From DQG towards DQG+T1+T2, one inequality at a time: sulfine (H₂CSO) with S–O at 1.8 Å, (8e, 8o)

The model geometry is planar Cs, with these bond lengths in Å: C–S 1.62; S–O 1.49; C–H1 1.09; C–H2 1.09. Angles: O–S–C 115°, H1–C–S 117°, H2–C–S 123°. Dihedral: H1–C–S–O 180°. From there S–O is set to 1.8 Å, the pieces moving rigidly. H is the Coulomb Hamiltonian of 8 electrons in the 8 natural orbitals of a ¹A′ CASSCF/cc-pVDZ solution, with 12 inner orbitals (10 a′, 2 a″) kept full. This finite model is defined by its integrals in double precision, and its lower bounds say nothing about the continuum.

Orbitals (Cs labels; main atomic weights):
1 (a′): σ(C–S); S 3p 37%, C 2s 25%, C 2p 24%
2 (a′): σ(C–H1); C 2p 51%, H1 1s 30%
3 (a′): σ(S–O); O 2p 53%, S 3p 41%
4 (a″): nonbonding π; O 2p 70%, C 2p 28%
5 (a″): π*(C–S, S–O); C 2p 44%, S 3p 29%
6 (a′): σ*(S–O); O 2p 43%, S 3p 39%
7 (a′): σ*(C–S, C–H1); H1 1s 40%, C 2s 26%, C 2p 16%
8 (a′): σ*(C–S, C–H1); C 2p 37%, S 3p 30%

The determinant Φ with occupations |22220000⟩ lies at −511.2492 hartree. E is H's lowest singlet eigenvalue, in millihartree (mEh) from there, and −E will be called the correlation energy. Starting from the DQG lower bound, how much does each short violated inequality of type T1 or T2 buy?

Energy bounds are rounded outwards (lower ones down, upper ones up). The gaps and percentages that follow come from the printed numbers.

⟨H⟩ is linear in the one- and two-electron density matrices (the moments), so its minimum under conditions that every state obeys is a lower bound, here certified in interval arithmetic. The minimizing moments are called the optimum. With annihilators a, occupations n = a†a and their total N, ⟨B†B⟩ ≥ 0 for any linear combination B of monomials aa (D), a†a† (Q) or a†a (G). For aaa (T1) or a†aa (T2), the three-electron terms cancel in ⟨B†B + BB†⟩ ≥ 0. The moments are spin-invariant, and obey the sum rules ⟨X(N − 8)⟩ = ⟨XS_z⟩ = 0 for X = 1 or a†a.

Full CI (924 ¹A′ functions) gives a state Ψ with the leading weights |22220000⟩ 0.878, |22202000⟩ 0.049, |22111100⟩ 0.025, |22020200⟩ 0.020, |22002200⟩ 0.0036, |22102100⟩ 0.0025 and occupations 1.983, 1.980, 1.921, 1.857, 0.143, 0.081, 0.019, 0.016. Ψ proves E ≤ −144.961 and is numerically exact, so a lower bound's gap to that is its own slack. DQG gives E ≥ −160.25, a gap of 11% of the correlation energy, and DQG+T1+T2 gives E ≥ −146.454 (1.0%, in 9.9 s). Each step below finds a few monomials that expose a violation in the last optimum, imposes the condition on all their combinations (a small block of its matrix), and minimizes again. Progress is given as a share of the way from DQG to DQG+T1+T2. Moments are uncertified, and those of the DQG optimum include the occupations 1.977, 1.977, 1.908, 1.840, 0.159, 0.095, 0.023, 0.021.

Step 1. The optimum violates T1 on orbitals 3 [σ(S–O)], 4 [nonbonding π] and 6 [σ*(S–O)]. Take B₁ = a₆↓a₄↑a₃↑ and B₂ = a₆↑a₄↓a₃↑ (braces are anticommutators).
rounded mean of | Ψ | DQG
{B₁†, B₁} = n₃↑n₄↑n₆↓ + (1−n₃↑)(1−n₄↑)(1−n₆↓) = 1 − n₃↑ − n₄↑ − n₆↓ + n₃↑n₄↑ + n₃↑n₆↓ + n₄↑n₆↓ | 0.010 | 0.003
{B₂†, B₂} = n₃↑n₄↓n₆↑ + (1−n₃↑)(1−n₄↓)(1−n₆↑) | 0.003 | −0.002
{B₁†, B₂} = [n₃↑ + (1−n₃↑)]a†₄↑a†₆↓a₆↑a₄↓ = a†₄↑a†₆↓a₆↑a₄↓ | 0.003 | 0.008
The last column's −0.002 for B₂ is already impossible, and the cross term makes it worse. For B = B₁ − B₂, ⟨B†B + BB†⟩ = 0.003 − 0.002 − 2×0.008 = −0.015, against 0.007 in Ψ. Then E ≥ −159.94, up by 0.31, and 2.2% of the way.

Step 2. The optimum violates T1 on orbitals 3 [σ(S–O)], 4 [nonbonding π], 5 [π*(C–S, S–O)] and 6 [σ*(S–O)]. Take B₁ = a₅↓a₄↑a₃↑ and B₂ = a₆↑a₃↓a₃↑.
rounded mean of | Ψ | after step 1
{B₁†, B₁} = n₃↑n₄↑n₅↓ + (1−n₃↑)(1−n₄↑)(1−n₅↓) = 1 − n₃↑ − n₄↑ − n₅↓ + n₃↑n₄↑ + n₃↑n₅↓ + n₄↑n₅↓ | 0.010 | 0.005
{B₂†, B₂} = n₃↑n₃↓n₆↑ + (1−n₃↑)(1−n₃↓)(1−n₆↑) | 0.002 | 0.001
{B₁†, B₂} = [n₃↑ + (1−n₃↑)]a†₄↑a†₅↓a₆↑a₃↓ = a†₄↑a†₅↓a₆↑a₃↓ | −0.002 | −0.007
In the last column the cross term's size exceeds the Cauchy–Schwarz limit √(0.005×0.001) = 0.002. For B = B₁ + B₂, ⟨B†B + BB†⟩ = 0.005 + 0.001 − 2×0.007 = −0.008, against 0.008 in Ψ. Then E ≥ −159.74, up by 0.20, and 3.7% of the way.

Step 3. The optimum violates T2 on orbitals 3 [σ(S–O)], 5 [π*(C–S, S–O)] and 6 [σ*(S–O)]. Take B₁ = a†₅↓a₆↑a₃↓ and B₂ = a†₅↑a₆↑a₃↑.
rounded mean of | Ψ | after step 2
{B₁†, B₁} = n₃↓(1−n₅↓)n₆↑ + (1−n₃↓)n₅↓(1−n₆↑) = n₅↓ − n₃↓n₅↓ + n₃↓n₆↑ − n₅↓n₆↑ | 0.0107 | 0.0079
{B₂†, B₂} = n₃↑(1−n₅↑)n₆↑ + (1−n₃↑)n₅↑(1−n₆↑) | 0.0036 | −0.0001
{B₁†, B₂} = −[n₆↑ + (1−n₆↑)]a†₃↓a†₅↑a₅↓a₃↑ = −a†₃↓a†₅↑a₅↓a₃↑ | −0.0035 | −0.0072
The last column's −0.0001 for B₂ is already impossible, and the cross term makes it worse. For B = B₁ + B₂, ⟨B†B + BB†⟩ = 0.0079 − 0.0001 − 2×0.0072 = −0.0066, against 0.0073 in Ψ. Then E ≥ −159.61, up by 0.13, and 4.6% of the way.

Step 4. The optimum violates T1 on orbitals 1 [σ(C–S)], 4 [nonbonding π] and 5 [π*(C–S, S–O)]. For B = a₅↑a₄↑a₁↑, {B†, B} = n₁↑n₄↑n₅↑ + (1−n₁↑)(1−n₄↑)(1−n₅↑) = 1 − n₁↑ − n₄↑ − n₅↑ + n₁↑n₄↑ + n₁↑n₅↑ + n₄↑n₅↑ has the mean 0.001 in Ψ, but −0.002 in that optimum. Then E ≥ −159.49, up by 0.12, and 5.5% of the way.

Step 5. The optimum violates T2 on orbitals 2 [σ(C–H1)], 3 [σ(S–O)], 4 [nonbonding π], 5 [π*(C–S, S–O)] and 6 [σ*(S–O)]. Take B₁ = a†₃↓a₄↓a₄↑, B₂ = a†₆↓a₅↑a₄↓ and B₃ = a†₂↑a₅↑a₄↑.
rounded mean of | Ψ | after step 4
{B₁†, B₁} = (1−n₃↓)n₄↑n₄↓ + n₃↓(1−n₄↑)(1−n₄↓) = n₃↓ − n₃↓n₄↑ − n₃↓n₄↓ + n₄↑n₄↓ | 0.0734 | 0.0804
{B₂†, B₂} = n₄↓n₅↑(1−n₆↓) + (1−n₄↓)(1−n₅↑)n₆↓ | 0.0104 | 0.0078
{B₃†, B₃} = (1−n₂↑)n₄↑n₅↑ + n₂↑(1−n₄↑)(1−n₅↑) | 0.0020 | 0.0012
{B₁†, B₂} = −[n₄↓ + (1−n₄↓)]a†₄↑a†₆↓a₅↑a₃↓ = −a†₄↑a†₆↓a₅↑a₃↓ | −0.0214 | −0.0260
{B₁†, B₃} = −[n₄↑ + (1−n₄↑)]a†₂↑a†₄↓a₅↑a₃↓ = −a†₂↑a†₄↓a₅↑a₃↓ | −0.0001 | 0.0024
{B₂†, B₃} = [n₅↑ + (1−n₅↑)]a†₂↑a†₄↓a₆↓a₄↑ = a†₂↑a†₄↓a₆↓a₄↑ | 0.0000 | −0.0040
For B = B₁ + 3B₂ + 2B₃, the last column gives ⟨B†B + BB†⟩ = 0.0804 + 9×0.0078 + 4×0.0012 − 6×0.0260 + 4×0.0024 − 12×0.0040 = −0.0390, against 0.0462 in Ψ. Then E ≥ −159.46, up by 0.03, and 5.7% of the way.

Step 6. The optimum violates T2 on orbitals 3 [σ(S–O)], 4 [nonbonding π], 5 [π*(C–S, S–O)] and 6 [σ*(S–O)]. Take B₁ = a†₅↓a₆↑a₅↑ and B₂ = a†₃↓a₅↑a₄↑.
rounded mean of | Ψ | after step 5
{B₁†, B₁} = n₅↑(1−n₅↓)n₆↑ + (1−n₅↑)n₅↓(1−n₆↑) = n₅↓ − n₅↑n₅↓ + n₅↑n₆↑ − n₅↓n₆↑ | 0.0098 | 0.0078
{B₂†, B₂} = (1−n₃↓)n₄↑n₅↑ + n₃↓(1−n₄↑)(1−n₅↑) | 0.0011 | 0.0003
{B₁†, B₂} = −[n₅↑ + (1−n₅↑)]a†₃↓a†₆↑a₅↓a₄↑ = −a†₃↓a†₆↑a₅↓a₄↑ | 0.0021 | 0.0040
In the last column the cross term's size exceeds the Cauchy–Schwarz limit √(0.0078×0.0003) = 0.0015. For B = B₁ − 2B₂, ⟨B†B + BB†⟩ = 0.0078 + 4×0.0003 − 4×0.0040 = −0.0070, against 0.0058 in Ψ. Then E ≥ −159.42, up by 0.04, and 6.0% of the way.

Step 7. The optimum violates T2 on orbitals 3 [σ(S–O)], 4 [nonbonding π], 5 [π*(C–S, S–O)] and 6 [σ*(S–O)]. Take B₁ = a†₄↓a₅↑a₃↑, B₂ = a†₅↓a₆↑a₅↑ and B₃ = a†₆↓a₅↑a₄↑.
rounded mean of | Ψ | after step 6
{B₁†, B₁} = n₃↑(1−n₄↓)n₅↑ + (1−n₃↑)n₄↓(1−n₅↑) = n₄↓ − n₃↑n₄↓ + n₃↑n₅↑ − n₄↓n₅↑ | 0.0730 | 0.0809
{B₂†, B₂} = n₅↑(1−n₅↓)n₆↑ + (1−n₅↑)n₅↓(1−n₆↑) | 0.0098 | 0.0081
{B₃†, B₃} = n₄↑n₅↑(1−n₆↓) + (1−n₄↑)(1−n₅↑)n₆↓ | 0.0012 | 0.0011
{B₁†, B₂} = −[n₅↑ + (1−n₅↑)]a†₃↑a†₅↓a₆↑a₄↓ = −a†₃↑a†₅↓a₆↑a₄↓ | −0.0214 | −0.0257
{B₁†, B₃} = −[n₅↑ + (1−n₅↑)]a†₃↑a†₆↓a₄↓a₄↑ = −a†₃↑a†₆↓a₄↓a₄↑ | 0.0001 | 0.0011
{B₂†, B₃} = [n₅↑ + (1−n₅↑)]a†₆↑a†₆↓a₅↓a₄↑ = a†₆↑a†₆↓a₅↓a₄↑ | 0.0002 | −0.0034
For B = B₁ + 3B₂ + 3B₃, the last column gives ⟨B†B + BB†⟩ = 0.0809 + 9×0.0081 + 9×0.0011 − 6×0.0257 + 6×0.0011 − 18×0.0034 = −0.0451, against 0.0478 in Ψ. Then E ≥ −159.36, up by 0.06, and 6.5% of the way.

Step 8. The optimum violates T1 on orbitals 4 [nonbonding π], 5 [π*(C–S, S–O)] and 6 [σ*(S–O)]. Take B₁ = a₆↓a₆↑a₅↑ and B₂ = a₅↑a₄↓a₄↑.
rounded mean of | Ψ | after step 7
{B₁†, B₁} = n₅↑n₆↑n₆↓ + (1−n₅↑)(1−n₆↑)(1−n₆↓) = 1 − n₅↑ − n₆↑ − n₆↓ + n₅↑n₆↑ + n₅↑n₆↓ + n₆↑n₆↓ | 0.8961 | 0.8885
{B₂†, B₂} = n₄↑n₄↓n₅↑ + (1−n₄↑)(1−n₄↓)(1−n₅↑) | 0.0009 | −0.0006
{B₁†, B₂} = [n₅↑ + (1−n₅↑)]a†₆↑a†₆↓a₄↓a₄↑ = a†₆↑a†₆↓a₄↓a₄↑ | −0.0241 | −0.0350
The last column's −0.0006 for B₂ is already impossible, and the cross term makes it worse. For B = B₁ + 15B₂, ⟨B†B + BB†⟩ = 0.8885 − 225×0.0006 − 30×0.0350 = −0.2965, against 0.3756 in Ψ. Then E ≥ −159.27, up by 0.09, and 7.1% of the way.

Some later steps, taken in the same way:
step | type | the block's lowest eigenvalue | E ≥ | of the way | gap over −E
10 | T1 | −0.0021 | −159.05 | 8.7% | 9.7%
15 | T1 | −0.00094 | −158.76 | 11% | 9.5%
20 | T1 | −0.0016 | −158.47 | 13% | 9.3%
30 | T2 | −0.0011 | −158.02 | 16% | 9.0%
40 | T1 | −0.00060 | −157.83 | 18% | 8.9%

At step 10, withdrawing the block of step 1, 2, 3, 4, 5, 6, 7 or 8 would cost 0.09, 0.03, under 0.01, 0.08, 0.03, 0.06, 0.06 or 0.05 mEh. After step 40, the whole matrices still have an eigenvalue of −0.0065 in T1 and −0.013 in T2.